Testing six moments of two boson modes

The a are boson annihilation operators. Does any state have these means?
  (a) ⟨a₁†a₁⟩ = 1.26, ⟨a₂†a₁⟩ = −0.56, ⟨a₂†a₂⟩ = 0.52, ⟨a₂†a₂²⟩ = −0.16, ⟨a₂†a₁a₂⟩ = 1.04, ⟨a₂†²a₂²⟩ = 0.44
  (b) ⟨a₁†a₁⟩ = 0.12, ⟨a₂†a₁⟩ = −0.06, ⟨a₂†a₂⟩ = 1.32, ⟨a₂†a₂²⟩ = 0.94, ⟨a₂†a₁a₂⟩ = −0.38, ⟨a₂†²a₂²⟩ = 0.18
  (c) ⟨a₁†a₁⟩ = 0.5, ⟨a₂†a₁⟩ = 0.3, ⟨a₂†a₂⟩ = 0.7, ⟨a₂†a₂²⟩ = −0.4, ⟨a₂†a₁a₂⟩ = 0.4, ⟨a₂†²a₂²⟩ = 0.2
  (d) ⟨a₁†a₁⟩ = 1.3, ⟨a₂†a₁⟩ = 0.26, ⟨a₂†a₂⟩ = 0.6, ⟨a₂†a₂²⟩ = 0.62, ⟨a₂†a₁a₂⟩ = 0.6, ⟨a₂†²a₂²⟩ = 0.06

(a) For A = x₁·a₁ + x₂·a₂ + x₃·a₂†a₂ with real x, every state has ⟨A†A⟩ = xᵀMx ≥ 0. Here Mᵢⱼ is the real part of ⟨Oᵢ†Oⱼ⟩, for the operators O in A. The given means are real, so the adjoint of each operator has the same mean:
  M₁₁ = ⟨a₁†a₁⟩; M₁₂ = ⟨a₂†a₁⟩; M₁₃ = ⟨a₂†a₁a₂⟩
  M₂₂ = ⟨a₂†a₂⟩; M₂₃ = ⟨a₂†a₂²⟩
  M₃₃ = ⟨a₂†a₂⟩ + ⟨a₂†²a₂²⟩
With the given numbers, M = [[1.26, −0.56, 1.04], [−0.56, 0.52, −0.16], [1.04, −0.16, 0.96]]. No principal 2 × 2 minor is negative. Completing squares,
  50xᵀMx = (1/3)(13x₁ − 2x₂ + 12x₃)² + (1/15)(10x₁ − 29x₂)² − (157/5)x₂².

The squared forms are independent, so a negative coefficient makes xᵀMx negative for some x, and no state has these means. For example, A = a₁ + a₂ − a₂†a₂ demands 2⟨a₂†a₁⟩ + ⟨a₁†a₁⟩ + 2⟨a₂†a₂⟩ − 2⟨a₂†a₁a₂⟩ − 2⟨a₂†a₂²⟩ + ⟨a₂†²a₂²⟩ ≥ 0, but 2·(−0.56) + 1.26 + 2·0.52 − 2·1.04 − 2·(−0.16) + 0.44 = −0.14.

(b) With the given numbers, M = [[0.12, −0.06, −0.38], [−0.06, 1.32, 0.94], [−0.38, 0.94, 1.5]]. Completing squares,
  50xᵀMx = (1/6)(6x₁ − 3x₂ − 19x₃)² + (3/86)(43x₂ + 25x₃)² − (899/129)x₃².

No state has these means: A = 4a₁ − a₂ + 2a₂†a₂ demands −8⟨a₂†a₁⟩ + 16⟨a₁†a₁⟩ + 5⟨a₂†a₂⟩ + 16⟨a₂†a₁a₂⟩ − 4⟨a₂†a₂²⟩ + 4⟨a₂†²a₂²⟩ ≥ 0, but −8·(−0.06) + 16·0.12 + 5·1.32 + 16·(−0.38) − 4·0.94 + 4·0.18 = −0.12.

(c) With the given numbers, M = [[0.5, 0.3, 0.4], [0.3, 0.7, −0.4], [0.4, −0.4, 0.9]]. Completing squares,
  10xᵀMx = (1/5)(5x₁ + 3x₂ + 4x₃)² + (2/65)(13x₂ − 16x₃)² − (27/13)x₃².

No state has these means: A = a₁ − a₂ − a₂†a₂ demands −2⟨a₂†a₁⟩ + ⟨a₁†a₁⟩ + 2⟨a₂†a₂⟩ − 2⟨a₂†a₁a₂⟩ + 2⟨a₂†a₂²⟩ + ⟨a₂†²a₂²⟩ ≥ 0, but −2·0.3 + 0.5 + 2·0.7 − 2·0.4 + 2·(−0.4) + 0.2 = −0.1.

(d) With the given numbers, M = [[1.3, 0.26, 0.6], [0.26, 0.6, 0.62], [0.6, 0.62, 0.66]]. Completing squares,
  50xᵀMx = (1/30)(13x₁ + 30x₂ + 31x₃)² + (1/870)(497x₁ + 29x₃)² − (6512/29)x₁².

No state has these means: A = a₁ + 3a₂ − 3a₂†a₂ demands 6⟨a₂†a₁⟩ + ⟨a₁†a₁⟩ + 18⟨a₂†a₂⟩ − 6⟨a₂†a₁a₂⟩ − 18⟨a₂†a₂²⟩ + 9⟨a₂†²a₂²⟩ ≥ 0, but 6·0.26 + 1.3 + 18·0.6 − 6·0.6 − 18·0.62 + 9·0.06 = −0.56.